Closed walks for free fermions on a graph of six sites and eleven bonds

Each site has one fermion mode, and the number of particles is free. Enclose the lowest eigenvalue E₀ of
  (a) H = (−c₁†c₂ + c₁†c₃ + c₁†c₄ − c₂†c₃ − c₂†c₄ − c₂†c₅ − c₃†c₅ + c₃†c₆ − c₄†c₅ + c₄†c₆ − c₅†c₆ + h.c.)
  (b) H = (c₁†c₂ − 2c₁†c₃ − 2c₁†c₄ − c₂†c₃ − c₂†c₄ − c₂†c₅ − c₃†c₅ − 2c₃†c₆ − c₄†c₅ − 2c₄†c₆ + c₅†c₆ + h.c.)
  (c) H = (−c₁†c₂ + c₁†c₃ + c₁†c₄ + c₂†c₃ + c₂†c₄ + c₂†c₅ + c₃†c₅ + c₃†c₆ + c₄†c₅ + c₄†c₆ − c₅†c₆ + h.c.) + c₂†c₂ + c₅†c₅

Bounds, including intermediate ones, are rounded outwards (lower ones down, upper ones up). Percentages come from the rounded numbers as printed.

(a) Let T be the one-particle matrix. Filling its negative levels gives E₀ = (tr T − S)/2, with S = tr |T|. S is bounded through the traces of powers of T, which are sums over closed walks. Here tr T = 0. Applied to each site's unit vector, T, T² and T³ give
  site 1 (and 6, in another order): (0, −1, 1, 1, 0, 0), (3, −2, 1, 1, −1, 2), (4, −4, 8, 8, −2, 3)
  site 2 (and 5): (−1, 0, −1, −1, −1, 0), (−2, 4, 0, 0, 2, −1), (−4, 0, −9, −9, −3, −2)
  site 3 (and 4): (1, −1, 0, 0, −1, 1), (1, 0, 4, 4, 0, 1), (8, −9, 2, 2, −9, 8)
Their squared norms add up to tr T² = 2·3 + 2·4 + 2·4 = 22, tr T⁴ = 2·20 + 2·25 + 2·34 = 158 and tr T⁶ = 2·173 + 2·191 + 2·298 = 1324. By Hölder's inequality, √((tr T²)³/tr T⁴) ≤ S ≤ √(n tr T²) for n sites. That is √(22³/158) ≤ S ≤ √(6·22), or 8.2092 ≤ S ≤ 11.4892.

By the rows' sums of absolute values, every level has a size x between 0 and 4. Sum over the levels a polynomial that is nonnegative there, and whose only odd power is x:
  (2x − 3)²(4 − x)(x + 7) = −4x⁴ + 139x² − 363x + 252, so S ≤ (−4·158 + 139·22 + 252·6)/363 = 358/33 ≤ 10.8485
  (x² − 4x + 3)²(x² + 8x + 19) = x⁶ − 23x⁴ + 235x² − 384x + 171, so S ≤ (1324 − 23·158 + 235·22 + 171·6)/384 = 1943/192 ≤ 10.1198
  x(2x − 5)²(4 − x)(36x² + 324x + 845) = −144x⁶ + 4504x⁴ − 56325x² + 84500x, so S ≥ (144·1324 − 4504·158 + 56325·22)/84500 ≥ 8.4991
Finally, E₀ = −S/2.

Hence −5.0599 ≤ E₀ ≤ −4.2495, a gap of 19% of the upper bound's depth below the spectrum's mean (at 0). Numerically (uncertified) E₀ ≈ −4.7371, so the upper bound has 60% of the slack.

(b) Here tr T = 0. Applied to each site's unit vector, T, T² and T³ give
  site 1 (and 6): (0, 1, −2, −2, 0, 0), (9, 4, −1, −1, 3, 8), (8, 8, −41, −41, 6, 7)
  site 2 (and 5): (1, 0, −1, −1, −1, 0), (4, 4, −1, −1, 2, 3), (8, 4, −20, −20, 1, 6)
  site 3 (and 4): (−2, −1, 0, 0, −1, −2), (−1, −1, 10, 10, −1, −1), (−41, −20, 6, 6, −20, −41)
So tr T² = 2·9 + 2·4 + 2·10 = 46, tr T⁴ = 2·172 + 2·47 + 2·204 = 846 and tr T⁶ = 2·3575 + 2·917 + 2·4234 = 17452. By Hölder's inequality, √(46³/846) ≤ S ≤ √(6·46), or 10.7263 ≤ S ≤ 16.6133.

Now x ≤ 6:
  (x − 2)²(6 − x)(x + 10) = −x⁴ + 72x² − 256x + 240, so S ≤ (−846 + 72·46 + 240·6)/256 = 1953/128 ≤ 15.2579
  (x² − 6x + 6)²(x² + 12x + 42) = x⁶ − 54x⁴ + 1188x² − 2592x + 1512, so S ≤ (17452 − 54·846 + 1188·46 + 1512·6)/2592 = 1109/81 ≤ 13.6914
  x(x − 4)²(6 − x)(7x² + 98x + 400) = −7x⁶ + 524x⁴ − 16192x² + 38400x, so S ≥ (7·17452 − 524·846 + 16192·46)/38400 ≥ 11.0336
Finally, E₀ = −S/2.

Hence −6.8457 ≤ E₀ ≤ −5.5168, a gap of 24% of the upper bound's depth below the spectrum's mean (at 0). Numerically E₀ ≈ −6.4036, so the upper bound has 67% of the slack.

(c) Here tr T = 2. Applied to each site's unit vector, T, T² and T³ give
  site 1 (and 6): (0, −1, 1, 1, 0, 0), (3, 1, −1, −1, 1, 2), (−3, −3, 7, 7, −2, −3)
  site 2 (and 5): (−1, 1, 1, 1, 1, 0), (1, 5, 1, 1, 4, 1), (−3, 10, 11, 11, 10, −2)
  site 3 (and 4): (1, 1, 0, 0, 1, 1), (−1, 1, 4, 4, 1, −1), (7, 11, 0, 0, 11, 7)
So tr T² = 2·3 + 2·5 + 2·4 = 24, tr T⁴ = 2·17 + 2·45 + 2·36 = 196 and tr T⁶ = 2·129 + 2·455 + 2·340 = 1848. By Hölder's inequality, √(24³/196) ≤ S ≤ √(6·24), or 8.3982 ≤ S ≤ 12.

Now x ≤ 5:
  (x − 2)²(5 − x)(x + 9) = −x⁴ + 57x² − 196x + 180, so S ≤ (−196 + 57·24 + 180·6)/196 = 563/49 ≤ 11.4898
  (x² − 4x + 3)²(x² + 8x + 19) = x⁶ − 23x⁴ + 235x² − 384x + 171, so S ≤ (1848 − 23·196 + 235·24 + 171·6)/384 = 2003/192 ≤ 10.4323
  x(x − 3)²(5 − x)(11x² + 121x + 384) = −11x⁶ + 518x⁴ − 9531x² + 17280x, so S ≥ (11·1848 − 518·196 + 9531·24)/17280 ≥ 8.5384
Finally, E₀ = (2 − S)/2.

Hence −4.2162 ≤ E₀ ≤ −3.2692, a gap of 22% of the upper bound's depth below the spectrum's mean (at 1). Numerically E₀ ≈ −3.9316, so the upper bound has 70% of the slack.